Weighted clusters for the spin-1 bilinear-biquadratic model on a bond-depleted face-centred cubic lattice, J = (−1, −0.4, −0.5), b = 2

Spins 1 sit on an infinite face-centred cubic lattice with 1/4 of its bonds removed. Its 3D cell has four sites (A1 to A3, B), and A2(1,0,−1) is A2 shifted by (1,0,−1) cells. Each cell's 18 bonds form three symmetry classes:
class 1, J₁ = −1: A1–A2, A1–A2(1,0,−1), A1–A3, A1–A3(1,−1,0), A2–A3, A2–A3(0,−1,1) (making sheets)
class 2, J₂ = −0.4: A1–B, A1–B(0,−1,−1), A2–B, A2–B(−1,−1,0), A3–B, A3–B(−1,0,−1) (making separate nets)
class 3, J₃ = −0.5: A1–A2(1,0,0), A1–A2(0,0,−1), A1–A3(1,0,0), A1–A3(0,−1,0), A2–A3(0,−1,0), A2–A3(0,0,1) (making a connected net)
H = Σ J [Sᵢ·Sⱼ + b (Sᵢ·Sⱼ)²] counts each bond once, with b = 2 and ħ = 1. Bound the ground-state energy per site, e.

Bounds are rounded outwards (lower ones down, upper ones up), and a tiny safety margin can shift even round values. Gaps and percentages come from the printed numbers.

Let c₁, c₂, c₃ be the means of ⟨S·S⟩ over each class and q₁, q₂, q₃ those of ⟨(S·S)²⟩ over each class. Then e = −1.5 c₁ − 0.6 c₂ − 0.75 c₃ − 3q₁ − 1.2 q₂ − 1.5 q₃. One bond has S·S = −2, −1, 1 at total spin 0, 1, 2, with levels −6, −1, −3 in class 1; −2.4, −0.4, −1.2 in class 2; −3, −0.5, −1.5 in class 3. Term by term, e ≥ −(3/2) × 6 − (3/2) × 2.4 − (3/2) × 3 = −17.1000.

Any state bounds e from above. These repeat a unit along the given cell vectors, perhaps with commuting or disjoint gates on top, so that interval arithmetic can evaluate them on the infinite lattice.
optimized unit | repeated by | e ≤
four unentangled spins | (1,0,0) (0,1,0) (0,0,1) | −11.4 + 10⁻⁶
two 8-site clusters | (1,1,2) (1,−1,0) (0,1,−1) | −11.5154
one 8-site cluster joined by two 3-site gates | (1,1,0) (1,0,1) (0,1,1) | −11.5859

For Anderson's cluster bound, spread one cell's total couplings, −6 for c₁, −2.4 for c₂, −3 for c₃, −12 for q₁, −4.8 for q₂ and −6 for q₃, over the matching terms in a cluster, to make an operator W. Averaged over its symmetry copies, ⟨W⟩ = 4e in the ground state, so e ≥ λ/4 for its lowest eigenvalue λ. The weights can be tuned, and other terms added with weights that cancel over equivalent places, since neither changes that average. These are five of 38 clusters tried with tuned weights, each the best trade-off of bound and simplicity in its size range, except IV, picked as a weaker contrast:
I, a tetrahedron with one of its 21 neighbours: A1, A2, A3, B, A2(0,0,−1)
II, a tetrahedron with two of its 21 neighbours: A1, A2, A3, B, A1(−1,0,0), A3(0,−1,0)
III, a class-2 bond with six of its twelve neighbours: A1, B, A2, A3, A2(0,0,−1), A3(0,−1,0), A2(1,0,−1), A3(1,−1,0)
IV, a tetrahedron with three of its 21 neighbours and one further site: A1, A2, A3, B, A1(−1,0,0), A2(0,0,−1), A3(0,−1,0), B(−1,−1,−1)
V, a class-2 bond with eight of its twelve neighbours: A1, B, A2, A3, A2(0,0,−1), A3(0,−1,0), A2(1,0,0), A3(1,0,0), A2(1,0,−1), A3(1,−1,0)

The table has certified lower bounds on e, with the number of free weights in brackets. The gap is from a row's best bound to the best trial state's energy, relative to 3.9859, that state's depth below the infinite-temperature energy −7.6.
cluster | sites | bonds by class | equal weights | tuned weights | added pair terms | added four-site terms | gap | seconds
I | 5 | 3+3+2 | −12.6908 | −12.6412 (4) | none free | −12.6412 (5) | 26% | 0.2
II | 6 | 4+3+4 | −12.8051 | −12.5762 (8) | none free | −12.5762 (14) | 25% | 0.3
III | 8 | 7+3+4 | −12.5392 | −12.2197 (12) | none free | −12.2197 (21) | 16% | 4
IV | 8 | 6+6+6 | −12.4061 | none free | none free | none free | 21% | 0.1
V | 10 | 8+3+8 | −12.5122 | −12.0663 (18) | −12.0638 (24) | not run | 12% | 50
On V, tuned weights close 48% of the gap from −12.5122 and added pair terms 0.27%.

Number the sites of III from 1 to 8. Each row's terms share its weight evenly.
for | terms | equal weight | mean in a ground state of that W | tuned weight
c₁ | 1–3, 1–4 | −12/7 | −0.315 | 3.66
c₁ | 1–7, 1–8 | −12/7 | −0.208 | −15.22
c₁ | 3–4 | −6/7 | −0.434 | 0.41
c₁ | 5–6 | −6/7 | −0.855 | 0.87
c₁ | 7–8 | −6/7 | −1.411 | 4.28
c₂ | 1–2 | −0.8 | −0.383 | −1.13
c₂ | 2–3, 2–4 | −1.6 | −0.559 | −1.27
c₃ | 1–5, 1–6 | −1.5 | −0.285 | −2.55
c₃ | 3–6, 4–5 | −1.5 | −0.465 | −0.45
q₁ | 1–3, 1–4 | −24/7 | 2.292 | 0.57
q₁ | 1–7, 1–8 | −24/7 | 2.075 | −18.24
q₁ | 3–4 | −12/7 | 2.416 | 0.38
q₁ | 5–6 | −12/7 | 2.838 | 0.96
q₁ | 7–8 | −12/7 | 3.411 | 4.33
q₂ | 1–2 | −1.6 | 2.359 | −3.13
q₂ | 2–3, 2–4 | −3.2 | 2.549 | −1.67
q₃ | 1–5, 1–6 | −3 | 2.243 | −5.54
q₃ | 3–6, 4–5 | −3 | 2.402 | −0.46
Equal weights let q₁ be 2.075 on 1–7 but 3.411 on the equivalent 7–8. Tuning gives these two terms the weights −9.1 and 4.3, and both means become 2.271 in a mixture of the tuned W's lowest states. For total Sᶻ = 0, 1, 2, 3, 4, W's lowest levels are −48.8787, −48.8697, −48.8697, −48.7149, −48.7149, and no other sector goes below the least of them. With these rounded weights, interval Cholesky factorization proves W ≥ −48.8787, so e ≥ −12.2197.

The best lower bound is the table's entry for V with added pair terms, whose certificate isn't printed. So −12.0638 ≤ e ≤ −11.5859, which is 0.1859 to 0.6638 below the unentangled state's −11.4.
uncertified mean | optimum of cluster V | best trial state | difference × coefficient in e
c₁ | −0.2675 | −0.1849 | −0.1239
c₂ | −0.2777 | −0.0554 | −0.1334
c₃ | −0.1630 | −0.0429 | −0.0901
q₁ | 2.2660 | 2.1605 | 0.3165
q₂ | 2.2767 | 2.0343 | 0.2909
q₃ | 2.1491 | 2.0040 | 0.2177
The last column adds up to 0.4777, which differs from cluster V's gap of 0.4779 owing to rounding.

Retuning cluster III, without added terms, at other values of b gives these bounds, beside some of its uncertified means:
b | e ≥ | q₁ | q₂ | q₃
0.5 | −4.2751 | 1.00 | 1.00 | 1.00
1 | −5.7001 | 1.79 | 1.79 | 1.79
1.5 | −8.9589 | 2.28 | 2.32 | 2.29
2.5 | −15.4812 | 2.27 | 2.34 | 2.29
3 | −18.7431 | 2.27 | 2.35 | 2.29
4 | −25.2678 | 2.26 | 2.36 | 2.29
Used as a trial state at another b, the original ground state has energy e + (−1.5 q₁ − 0.6 q₂ − 0.75 q₃)(b − 2), which can't be below that row's bound. Since e ≤ −11.5859, b = 4 gives 1.5 q₁ + 0.6 q₂ + 0.75 q₃ ≤ (−25.2678 + 11.5859)/(−2) ≤ 6.841 and b = 1 gives 1.5 q₁ + 0.6 q₂ + 0.75 q₃ ≥ (−5.7001 + 11.5859)/1 ≥ 5.885.